Sharing out the kinetic energy in Be₂He₂H₂¹³⁺ as a piece of the face-centred cubic lattice

Nuclei 1–6, of charges 1, 4, 2, 4, 2, 1, are fixed at (0,0,0), (0,1,1), (1,0,1), (1,1,2), (1,2,1) and (2,2,2), in units of 0.6/√2. An electron in ℝ³, at distances r₁, …, r₆ from them, has H = −½Δ − 1/r₁ − 4/r₂ − 2/r₃ − 4/r₄ − 2/r₅ − 1/r₆ in atomic units. How well do fragments of fewer than 6 nuclei bound its ground energy E from below?

Bounds are rounded outwards (lower ones down, upper ones up). Gaps, and the percentages of them closed, come from the printed bounds.

The point group C₂ makes the sites within {1,6}, {2,4} and {3,5} equivalent. The distances are
site | to 1 | to 2 | to 3 | to 4 | to 5 | to 6
1 | 0 | 0.6 | 0.6 | 1.04 | 1.04 | 1.47
2 | 0.6 | 0 | 0.6 | 0.6 | 0.6 | 1.04
3 | 0.6 | 0.6 | 0 | 0.6 | 0.849 | 1.04

If H is an average of Hamiltonians with charges on fewer sites, E is at least the average of their ground energies, since H's ground state is a trial state for each of these fragments. If each fragment's weight is shared among its images under C₂, it's enough to match the total charges 2 on {1,6}, 8 on {2,4} and 4 on {3,5}. Single atoms do best with charge 14 each and the weights 1/7, 4/7 and 2/7, which gives E ≥ −98. For more sites, a search with linear programs picks weights, and charges in steps of 1. Beyond pairs it skips some sets of sites, favouring the most spread out. Pairs are certified in spheroidal coordinates, larger fragments by Birman–Schwinger.

With nearest-neighbour pairs:
−½Δ − 7/r₁ − 7/r₂ (sites 0.6 apart) ≥ −38.18, weight 2/7
−½Δ − 7/r₂ − 7/r₃ (sites 0.6 apart) ≥ −38.18, weight 4/7
−½Δ − 7/r₂ − 7/r₄ (sites 0.6 apart) ≥ −38.18, weight 1/7
The charges add up: (2/7)(7) = 2 on {1,6}; (2/7)(7) + (4/7)(7) + (1/7)(14) = 8 on {2,4}; (4/7)(7) = 4 on {3,5}. So E ≥ −(2/7)(38.18) − (4/7)(38.18) − (1/7)(38.18) ≥ −38.18.

With all pairs:
−½Δ − 7/r₁ − 7/r₄ (sites 1.04 apart) ≥ −31.46, weight 2/7
−½Δ − 7/r₂ − 7/r₄ (sites 0.6 apart) ≥ −38.18, weight 3/7
−½Δ − 7/r₃ − 7/r₅ (sites 0.849 apart) ≥ −33.37, weight 2/7
The charges add up: (2/7)(7) = 2 on {1,6}; (2/7)(7) + (3/7)(14) = 8 on {2,4}; (2/7)(14) = 4 on {3,5}. So E ≥ −(2/7)(31.46) − (3/7)(38.18) − (2/7)(33.37) ≥ −34.89.

With triples:
−½Δ − 5/r₁ − 4/r₂ − 5/r₄ (sites 0.6, 1.04, 0.6 apart) ≥ −26.74, weight 2/25
−½Δ − 5/r₁ − 4/r₄ − 4/r₅ (sites 1.04, 1.04, 0.6 apart) ≥ −21.56, weight 8/25
−½Δ − 5/r₂ − 4/r₃ − 5/r₄ (sites 0.6, 0.6, 0.6 apart) ≥ −30.54, weight 7/25
−½Δ − 5/r₂ − 5/r₃ − 5/r₄ ≥ −33.13, weight 8/25
The charges add up: (2/25)(5) + (8/25)(5) = 2 on {1,6}; (2/25)(9) + (8/25)(4) + (7/25)(10) + (8/25)(10) = 8 on {2,4}; (8/25)(4) + (7/25)(4) + (8/25)(5) = 4 on {3,5}. So E ≥ −(2/25)(26.74) − (8/25)(21.56) − (7/25)(30.54) − (8/25)(33.13) ≥ −28.20.

With quadruples:
−½Δ − 2/r₁ − 4/r₂ − 4/r₄ − 4/r₅ (sites 0.6, 1.04, 1.04, 0.6, 0.6, 0.6 apart) ≥ −26.97, weight 1
Its images average to H, so E ≥ −26.97.

All 6 nuclei together, with 10 Sturmian shells each, give −26.172 ≤ E ≤ −26.081 in 2.8 s. Gaps are measured from −26.081.
fragments | site sets tried | lower | gap/(−E) | previous gap closed | added time
atoms | 3 | −98 | 276% | – | –
nearest-neighbour pairs | 4 | −38.18 | 46% | 83% | 0.2 s
all pairs | 8 | −34.89 | 34% | 27% | 0.3 s
triples | 7 | −28.20 | 8.1% | 76% | 12 s
quadruples | 8 | −26.97 | 3.4% | 58% | 15 s

By weight, the chosen pairs are 0.797 apart, against 0.792 over all 15 pairs. Searching again without one pair and its equivalents takes −34.89 to −40.78 for {2,4}, −36.26 for {3,5} and −35.54 for {1,4}. The pair bound lets each fragment choose its own state, with these uncertified moments:
state | ⟨−½Δ⟩ | ⟨1/r⟩ at 1,6 | ⟨1/r⟩ at 2,4 | ⟨1/r⟩ at 3,5
{1,4}, charges 7, 7 | 23.5 | 3.92 | 3.92 | –
{2,4}, charges 7, 7 | 21.4 | – | 4.25 | –
{3,5}, charges 7, 7 | 22.4 | – | – | 3.98
all 6 | 8.6 | 1.32 | 3.05 | 1.92
On average they pay 22.3 of kinetic energy for 57.2 of attraction, where the real state pays 8.6 for 34.7.